13 particles with the Riesz repulsion 1/r⁹ in a periodic 3D cell

13 identical classical particles lie in a periodic cell of volume 13, which is the primitive cell of a bcc lattice. They and their images interact by v(r) = 1/r⁹. Enclose e₀, the least value of the energy per particle e.

Bounds, including those on the frustration, are rounded outwards (lower ones down, upper ones up). Gaps come from the printed bounds.

The edges are 2.566, 2.566, 2.566, and the wave exp(2πik·x) with indices (n₁ n₂ n₃) has k² = q/4.388, where q = n₁² + n₂² + n₃² + n₁n₂ + n₁n₃ + n₂n₃. Take Ewald's split v = s + w with s = ∫ exp(−τr²) τ^(7/2) dτ/Γ(9/2) over τ > π, and let a hat denote the Fourier transform. Then e = b + ½ Σ s(r) + ½ Σ m ŵ(k). The first sum is over a particle's partners and images, averaged over particles, and the second over k ≠ 0, with m = |Σ exp(2πik·x)|²/169. The constant is b = [ŵ(0) − w(0)]/2 = 0.8246. Both sums are nonnegative, so e₀ ≥ 0.82.

A Bravais lattice fits if its reciprocal basis has integer indices with determinant ±13. The best found are:
basis | q | first three r (partners) | ½ Σ s | ½ Σ m ŵ | e, at most
(1 −2 −1) (2 −2 1) (2 1 −1) | 5, 5, 5 | 1.087 (6), 1.162 (6), 1.591 (6) | 1.2214 | 0.2351 | 2.282
(1 0 1) (1 2 −2) (3 −1 −2) | 3, 5, 7 | 0.875 (2), 1.038 (2), 1.044 (2) | 3.82 | 0.41 | 5.06
(1 0 1) (2 −1 −2) (0 3 −1) | 3, 5, 7 | 0.853 (2), 0.987 (2), 1.179 (2) | 4.65 | 0.42 | 5.90
(1 1 −1) (1 0 2) (3 −2 −1) | 2, 7, 7 | 0.822 (4), 1.162 (4), 1.591 (8) | 10.7 | 0.8 | 12.4
None of 304 numerical descents beats the first.

Following Delsarte and Yudin, move a function g(x) = Σ g_k cos(2πk·x)/13 from the first sum to the second. Both stay nonnegative if g lies below s summed over images and g_k ≥ −ŵ(k), and the bound rises by [g₀ − g(0)]/2. Linear programs find g, and Taylor bounds on boxes prove the inequality. Gaps are relative to the 1.46 between b and the upper bound. Unused waves have g_k = 0, so their ½ Σ m ŵ is dropped, which is listed for the best trial on the same scale. The relaxed (dual) optimum can give an unused wave an impossible m ≤ −0.002, and the first with k² < 5.5 is named.
q up to | waves | lower bound | gap | dropped | violated | seconds
1 | 12 | 1.07 | 83% | 16% | m(1 1 −1) = −0.54 | 0.2
3 | 42 | 1.980 | 21% | 16% | m(3 0 0) = −0.16 | 0.2
5 | 78 | 2.143 | 9.5% | 4.1% | m(3 0 0) = −0.14 | 0.2
10 | 200 | 2.228 | 3.7% | under 0.1% | m(4 −1 −1) = −0.051 | 0.8
16 | 380 | 2.231 | 3.5% | under 0.1% | m(5 0 −1) = −0.014 | 2.9
21 | 602 | 2.231 | 3.5% | under 0.1% | m(5 1 −2) = −0.0062 | 7.7
So 2.231 ≤ e₀ ≤ 2.282.

Some waves of the best certificate, with m averaged over those related by symmetry (uncertified; 0 means zero within the solvers' tolerance):
indices | number | q | k | ŵ | ŵ + g_k | m, relaxed | m, trial
(1 0 0) | 12 | 1 | 0.477 | 1.84 | 4.48 | 0 | 0
(1 1 −1) | 6 | 2 | 0.675 | 0.743 | 1.32 | 0 | 0
(2 0 −1) | 24 | 3 | 0.827 | 0.311 | 0.294 | 0 | 0
(2 0 0) | 12 | 4 | 0.955 | 0.133 | 0 | 0.0085 | 0
(2 1 −1) | 24 | 5 | 1.067 | 0.0582 | 0 | 0.23 | 0.25
(3 −1 −1) | 8 | 6 | 1.169 | 0.0257 | 0 | 0.34 | 0.25
(3 0 −1) | 48 | 7 | 1.263 | 0.0115 | 0 | 0.12 | 0.13
(2 2 −2) | 6 | 8 | 1.350 | 0.00516 | 0 | 0.059 | 0
(3 0 0) | 12 | 9 | 1.432 | 0.00234 | 0 | 0.055 | 0
Over all waves, and from unrounded values, the trial's ½ Σ (ŵ + g_k) m is 1% of the gap, and its pairs' s − g is the rest.

The infinite fcc crystal has e = 2.2084. This cell provably frustrates it, by between 0.022 and 0.074 per particle.